Free energy of a spin-1/2 Heisenberg cluster of seven sites

Quantum spins a, b, c, d, e, f, g of size 1/2 have H = ΣJ S·S′ = 2 (a·b + a·d + a·f + d·e + e·f) + b·c + c·d + c·e + c·f + c·g. With ħ and Boltzmann's constant 1, bound F = −T ln Z at T = 1.

Bounds are rounded outwards (lower ones down, upper ones up), and the gaps between them come from the printed numbers.

There are 2⁷ = 128 states. With X = S(S + 1) = 3/4, the means mₙ of Hⁿ over them are m₁ = 0, m₂ = ΣJ²XX′/3 = (5×4×(3/4)² + 5×(3/4)²)/3 = 75/16 and, with two triangles, cde and cef, m₃ = (2/3)ΣΠ(JX) − ΣJ³XX′/6 = (2/3)(2×27/32) − (405/16)/6 = −99/32. Exact integer traces give the next ones as 15069/256, −26175/256, 4324071/4096, −25581801/8192.

Adding angular momenta, 2 a·(b + d + f) ≥ −5/2, c·(b + d + e + f + g) ≥ −7/4 and 2 e·(d + f) ≥ −2, so H ≥ −25/4. Parallel spins give the ceiling 15/4.

Z/128 is the mean over the spectrum of φ(x) = exp(−x), whose derivatives alternate in sign. A Gauss, Radau or Lobatto rule replaces the spectrum by a few weighted nodes with the same first K moments. It fixes none, one or both of those two ends as nodes, and the others are the roots of an orthogonal polynomial. By Hermite's remainder it overestimates Z if it has a node at −25/4, and otherwise underestimates it.
K = 2: Radau gives (3/28) φ(−25/4) + (25/28) φ(3/4) ≈ 55.501 + 0.422, so F ≥ −8.877.
   Radau gives (3/4) φ(−5/4) + (1/4) φ(15/4) ≈ 2.618 + 0.006, so F ≤ −5.816.
K = 3: Lobatto gives (79/1544) φ(−25/4) + 0.7692 φ(−23/50) + (605/3368) φ(15/4) ≈ 26.50 + 1.22 + 0.004, so F ≥ −8.175.
   Gauss, from the roots of 400x² + 264x − 1875, gives 0.4247 φ(−2.520) + 0.5753 φ(1.860) ≈ 5.278 + 0.090, so F ≤ −6.532.
K = 4: Radau, from the roots of 48400x² − 42400x − 171117, gives 0.028097 φ(−25/4) + 0.5507 φ(−1.493) + 0.4212 φ(2.369) ≈ 14.55 + 2.45 + 0.04, so F ≥ −7.688.
   Radau, from the roots of 6320x² + 19040x − 11039, gives 0.22522 φ(−3.5103) + 0.65024 φ(0.4976) + 0.12454 φ(15/4) ≈ 7.535 + 0.395 + 0.003, so F ≤ −6.923.
K = 5: Lobatto, from the roots of 467344x² + 771448x − 1109089, gives 0.01530 φ(−25/4) + 0.3189 φ(−2.573) + 0.5589 φ(0.9223) + 0.1069 φ(15/4) ≈ 7.93 + 4.18 + 0.22 + 0.003, so F ≥ −7.365.
   Gauss, from the roots of x³ + 1.40305x² − 11.6315x − 3.48302, gives 0.14515 φ(−4.0579) + 0.59600 φ(−0.2913) + 0.25885 φ(2.946) ≈ 8.397 + 0.798 + 0.014, so F ≤ −7.072.
K = 6: Radau, from the roots of x³ − 0.31925x² − 10.123x + 2.6061, gives 0.010402 φ(−25/4) + 0.22439 φ(−3.153) + 0.57056 φ(0.2570) + 0.19465 φ(3.215) ≈ 5.39 + 5.25 + 0.44 + 0.01, so F ≥ −7.259.
   Radau, from the roots of x³ + 4.5983x² − 2.0053x − 9.0641, gives 0.0827049 φ(−4.60646) + 0.40203 φ(−1.3987) + 0.4221 φ(1.407) + 0.09321 φ(15/4) ≈ 8.281 + 1.628 + 0.103 + 0.002, so F ≤ −7.156.

Twenty traces took <0.01 s. Gaps are relative to −T ln 128 − F, which is 2.34 at the last row's midpoint, and K = 11 is skipped.
K | F ≥ | F ≤ | gap
6 | −7.259 | −7.156 | 4.4%
7 | −7.210 | −7.180 | 1.3%
8 | −7.1972 | −7.1891 | 0.35%
9 | −7.1935 | −7.1915 | 0.085%
10 | −7.19250 | −7.19207 | 0.018%
12 | −7.192189 | −7.192176 | 0.00056%
13 | −7.1921808 | −7.1921790 | 7.7×10⁻⁵%
For the lower bound at K = 6, the bond-by-bond floor −45/4 gives −7.937, and the floor −5.60 from a certified diagonalization gives −7.222.

The susceptibility has χT = tr M²e^(−H/T)/Z, with M = ΣSᶻ. The same rules bound that trace, on the spectrum weighted by M², and it is divided by the opposite bound on Z. The mean of M² over all states is ΣX/3 = 7/4, that of M²H is (2/9)ΣJXX′ = 15/8, and higher powers of H give 617/64, 603/32, 112483/1024, 445865/2048. With K = 12:
T | F ≥ | F ≤ | χT ≥ | χT ≤
4 | −20.021 | −20.020 | 1.330 | 1.331
2 | −10.947 | −10.946 | 1.013 | 1.014
1 | −7.193 | −7.192 | 0.632 | 0.633
1/2 | −6.046 | −6.042 | 0.338 | 0.345
1/4 | −5.84 | −5.76 | 0.17 | 0.46